⁶⁰Zn in the f7/2–p3/2 shell model with a surface delta force, spin 2

⁶⁰Zn is modelled as ten protons and ten neutrons outside an inert ⁴⁰Ca core, in the finite basis of the orbits 0f7/2 and 1p3/2 at ε = 0 and 2.1 MeV. They interact only through the surface delta force −4πA δ(Ω₁₂), with all radial integrals set to 1 and A = 0.6 MeV for pairs of isospin 0 and 0.4 MeV for isospin 1. Bound E, the lowest of the 62 levels with spin I = 2.

After allowing for any numerical error, bounds are rounded outwards (lower ones down, upper ones up). Gaps come from the printed numbers.

Diagonal elements of the interaction V, in MeV:
f7/2–f7/2, J = 0…7: −1.60, −1.26, −0.38, −0.59, −0.19, −0.56, −0.09, −0.98
f7/2–p3/2, J = 2…5: −0.82, −0.91, −0.08, −1.60 (T = 0) and −0.82, 0, −0.25, 0 (T = 1)
p3/2–p3/2, J = 0…3: −0.80, −0.72, −0.16, −0.72
Between J = 0 pairs in f7/2, p3/2, V ≈ [−1.60, −1.13; −1.13, −0.80].

Average over all determinants of protons (f7/2)⁸ (p3/2)², neutrons (f7/2)⁸ (p3/2)². Pair counts times means of the unrounded V, isospin 0 then 1, are 36·(−0.80000) + 84·(−0.22857) for f7/2–f7/2, 16·(−0.90000) + 48·(−0.20000) for f7/2–p3/2 and 2.5·(−0.72000) + 3.5·(−0.26667) for p3/2–p3/2. With Σε = 8.4, this centroid, taken without regard to spin, is −66.33.

H is the sum over 190 pairs of V + (ε₁ + ε₂)/19, whose lowest eigenvalues, with their (J, T), are at least −2.331 (0, 1), −2.082 (3, 0), −2.075 (5, 0), −1.891 (1, 0), −1.275 (2, 1), −0.980 (7, 0), −0.713 (2, 0) and −0.385 (4, 1). So E ≥ 190·(−2.331) ≥ −442.89. By Yang's bound one pair state holds at most 20·6/(2·24) = 5/2 pairs, so filling the multiplets gives E ≥ (15/2)·(−2.331) + (35/2)·(−2.082) + (55/2)·(−2.075) + (15/2)·(−1.891) + (75/2)·(−1.275) + (75/2)·(−0.980) + (25/2)·(−0.713) + (85/2)·(−0.385) ≥ −235.00.

Minimizing ⟨H⟩ over two-body density matrices that obey necessary conditions gives a lower bound. Coupled to good angular momentum, the matrix has 30 entries, with ⟨I²⟩ = 6 (which fixes the spin only on average). D, Q and G require ⟨O†O⟩ ≥ 0 for O = aa, a†a† and a†a, and T1 and T2 require ⟨O†O + OO†⟩ ≥ 0 for a†a†a† and a†a†a, in blocks labelled by the rank and isospin of O. Where a row's optimum clearly violates a block not yet imposed, one is named.
conditions | blocks, largest size | E ≥ | gap | violated eigenvalue | time
D | 12, 3 | −407.29 | 8968% | G(1, 0): −9.7 | 10 ms
DQ | 24, 3 | −73.57 | 93% | G(0, 1): −0.41 | 20 ms
DG | 28, 4 | −74.75 | 124% | Q(0, 1): −0.22 | 20 ms
DQG | 40, 4 | −71.53 | 38% | T2(3/2, 1/2): −0.17 | 30 ms
+T1 | 58, 12 | −71.53 | 38% | T2(3/2, 1/2): −0.17 | 60 ms
+T2 | 79, 34 | −70.78 | 18% | – | 0.2 s
From above, diagonalization (396 states, 70 ms) gives −70.09. So −70.78 ≤ E ≤ −70.09 MeV, with the lower bound from the +T2 row, whose own certificate isn't printed. Gaps to that upper bound are shares of 3.76 MeV, the trial state's gain below the centroid.

In the trial state, the DQG certificate's squares make up its gap of 1.44 MeV (G 71%, Q 29%). Of its 16 G blocks, these matter most. Listed, from unrounded values, are the lowest eigenvalue at the DQ optimum, the MeV lost if the block is dropped, its squares' value in the trial state, and the main transitions in its leading square.
block | eigenvalue | loss | value | transitions
(0, 1) | −0.41 | 0.61 | 0.01 | 72% f7/2→f7/2, 28% p3/2→p3/2
(3, 0) | −0.09 | 0.16 | 0.38 | 79% p3/2→p3/2, 20% f7/2→f7/2
(2, 1) | −0.19 | 0.079 | 0.17 | 87% p3/2→f7/2, 9% f7/2→f7/2
(5, 0) | 0.00 | 0.066 | 0.43 | 81% p3/2→f7/2, 16% f7/2→p3/2

The orbits' occupations (uncertified), and the number of pairs in the fullest J = 0 isotriplet:
optimum | f7/2 | p3/2 | pairs
DQ | 14.79 | 5.21 | 2.81
DQG | 14.73 | 5.27 | 3.49
+T1 | 14.73 | 5.27 | 3.49
+T2 | 14.81 | 5.19 | 3.29
diagonalization | 14.77 | 5.23 | 2.83

The lowest level of each of these spins, with the same H, has these two lower bounds and upper bound:
I | DQG | +T2 | E ≤
0 | −71.67 | −71.07 | −70.94
2 | −71.53 | −70.78 | −70.09
4 | −70.69 | −69.85 | −68.64
6 | −69.19 | −68.34 | −66.81
8 | −67.01 | −66.22 | −64.63
10 | −64.01 | −63.39 | −63.15
Above the I = 0 level, I = 2 lies at 0.16 to 0.98, I = 4 lies at 1.09 to 2.43 and I = 6 lies at 2.60 to 4.26 MeV, and I = 8 and 10 lie above it too. A mixture of the I = 0 and 10 trial states has the same ⟨I²⟩ as I = 2 and an energy of at most −70.51, so no further positivity condition could lift that spin's bound above that energy.